How much do the electrons of the promethium atom repel?

The promethium atom has 61 electrons and a fixed nucleus, with H = Σᵢ(−½∇ᵢ² − 61/rᵢ) + W (continuum, nonrelativistic, atomic units), where W sums 1/rᵢⱼ over 1830 pairs. Bound ⟨W⟩ and ⟨Σ1/rᵢ⟩ in an exact ground state, of energy E.

Bounds are rounded outwards (lower ones down, upper ones up). The gap and percentages come from the printed numbers.

The Hartree–Fock determinant [Xe] 4f⁵ 6s² ⁶H° gives E ≤ −9655. So for any number t, a lower bound L on H + tW gives, in the ground state, t⟨W⟩ ≥ L − E ≥ L + 9655. Smearing the 61 electrons to Gaussians of width s lowers their repulsion, and their difference from a screening charge (charges q shaped like exp(−r²/a²)) has a positive Coulomb energy. Dropping that square gives Onsager's inequality W ≥ Σᵢu(rᵢ) − D, with u(r) = maxₛ[Σq erf(r/√(a² + s²))/r − 1/(√(2π)s)] and D = ΣΣqq′/√(π(a² + a′²)). That leaves independent electrons, whose lowest levels we add up. At t = 0, (q, a) = (4.1, 0.037), (15.5, 0.14), (24.4, 0.44), (16.5, 1.2) gives D ≤ 3829.15 (the unrounded sum of self-energies near 181, 685, 540, 90.5 and cross terms near 495, 256, 63.6, 924, 239, 355). At a few radii, with one term for each Gaussian and the smeared electron's self-energy last, adding the terms as rounded:

r | best s | u(r) | screened charge 61 − ru
0.01 | 0.018 | 110 + 124 + 63 + 16 − 22 = 291 | 58.1
0.03 | 0.021 | 93 + 122 + 62 + 16 − 19 = 274 | 52.8
0.1 | 0.043 | 40.5 + 103.2 + 61.2 + 15.5 − 9.3 = 211.1 | 39.9
0.3 | 0.10 | 13.7 + 51.0 + 53.1 + 15.1 − 4.0 = 128.9 | 22.3
1 | 0.33 | 4.10 + 15.50 + 24.15 + 12.28 − 1.21 = 54.82 | 6.2
3 | 1.2 | 1.37 + 5.16 + 8.13 + 5.43 − 0.33 = 19.76 | 1.7
10 | 4.4 | 0.409 + 1.548 + 2.437 + 1.647 − 0.091 = 5.950 | 1.5

Lower bounds on the filled levels of −½∇² − 61/r + u are 1s² −1582.93, 2s² −251.44, 2p⁶ −239.67, 3s² −55.03, 3p⁶ −49.63, 3d¹⁰ −39.34, 4s² −10.61, 4p⁶ −8.50, 4d¹⁰ −4.71, 5s² −1.33, 5p⁶ −0.79, 6s² −0.26, 6p⁵ −0.18, so E ≥ −6036.14 − 3829.15 ≥ −9866. That gap, 211 or 2.2% of the upper bound's size, gets divided by t, so t can't be small, while a large t distorts the atom.

The ground state's kinetic energy is |E| (virial theorem), so rescaling it gives the sharper 2|E| − t⟨W⟩ ≤ 2√(|E||L|). As |E| − √(|E||L|) grows with |E| here, 9655 may stand for |E|. The table shows both versions.

t | L | ⟨W⟩, plain | ⟨W⟩, rescaled
−1 | −14959 | ≤ 5304 | ≤ 4726
−0.7 | −13148 | ≤ 4990 | ≤ 4606
−0.5 | −12067 | ≤ 4824 | ≤ 4556
−0.3 | −11093 | ≤ 4794 | ≤ 4628
−0.2 | −10649 | ≤ 4970 | ≤ 4849
−0.15 | −10438 | ≤ 5220 | ≤ 5119
−0.07 | −10121 | ≤ 6658 | ≤ 6579
0.1 | −9537 | ≥ 1180 | ≥ 1183
0.2 | −9246 | ≥ 2045 | ≥ 2067
0.3 | −8981 | ≥ 2246 | ≥ 2287
0.5 | −8524 | ≥ 2262 | ≥ 2332
0.7 | −8145 | ≥ 2157 | ≥ 2248
1 | −7677 | ≥ 1978 | ≥ 2091

At t = −0.5, with u and D multiplied by 0.5, (q, a) = (1.8, 0.024), (6.9, 0.072), (15.8, 0.18), (36.2, 0.4) gives 0.5D ≤ 2761.08 (the unrounded sum of self-energies near 26.9, 132, 277, 653 and cross terms near 92.3, 88.4, 91.7, 317, 347, 736) and, per electron, the lower bounds 1s² −1693.91, 2s² −334.03, 2p⁶ −327.31, 3s² −111.29, 3p⁶ −107.73, 3d¹⁰ −100.95, 4s² −49.54, 4p⁶ −47.71, 4d¹⁰ −44.25, 4f¹⁴ −39.42, 5s −27.91, so H + tW ≥ −9305.83 − 2761.08 ≥ −12067. Hence ⟨W⟩ ≤ 2(9655 − √(9655 × 12067))/(−0.5) ≤ 4556.

At t = 0.5, with u and D multiplied by 1.5, (q, a) = (2.1, 0.027), (7.4, 0.085), (18.7, 0.26), (13.3, 1) gives 1.5D ≤ 3420.05 (the unrounded sum of self-energies near 97.7, 386, 805, 106 and cross terms near 295, 254, 47.3, 856, 166, 407) and, per electron, the lower bounds 1s² −1518.99, 2s² −212.21, 2p⁶ −196.72, 3s² −36.10, 3p⁶ −29.92, 3d¹⁰ −18.20, 4s² −4.68, 4p⁶ −2.84, 5s² −0.06, 4d¹⁰ −0.03, 5p⁶ −0.01, 6s² −0.01, 6p³ −0.01, 7s² −0.01, so H + tW ≥ −5103.39 − 3420.05 ≥ −8524. Hence ⟨W⟩ ≥ 2(9655 − √(9655 × 8524))/0.5 ≥ 2332.

So 2332 ≤ ⟨W⟩ ≤ 4556, around the determinant's 3591. The width is 62% of that value and 11 times the energy gap, and rescaling removed 12% of the plain interval. The virial theorem also gives 61⟨Σ1/rᵢ⟩ = ⟨W⟩ + 2|E|, so ⟨Σ1/rᵢ⟩ is between (2332 + 19310)/61 ≥ 354 and (4556 + 19732)/61 ≤ 399. The determinant has 2 × 60.5 + 2 × 14.0 + 6 × 14.0 + 2 × 5.3 + 6 × 5.2 + 10 × 5.1 + 2 × 2.2 + 6 × 2.1 + 10 × 1.9 + 5 × 1.4 + 2 × 0.8 + 6 × 0.7 + 2 × 0.2 ≈ 375, subshell by subshell. The ratio of repulsion to nuclear attraction, ⟨W⟩/(⟨W⟩ + 2|E|), lies between 0.105 and 0.191, where Thomas–Fermi theory has 1/7.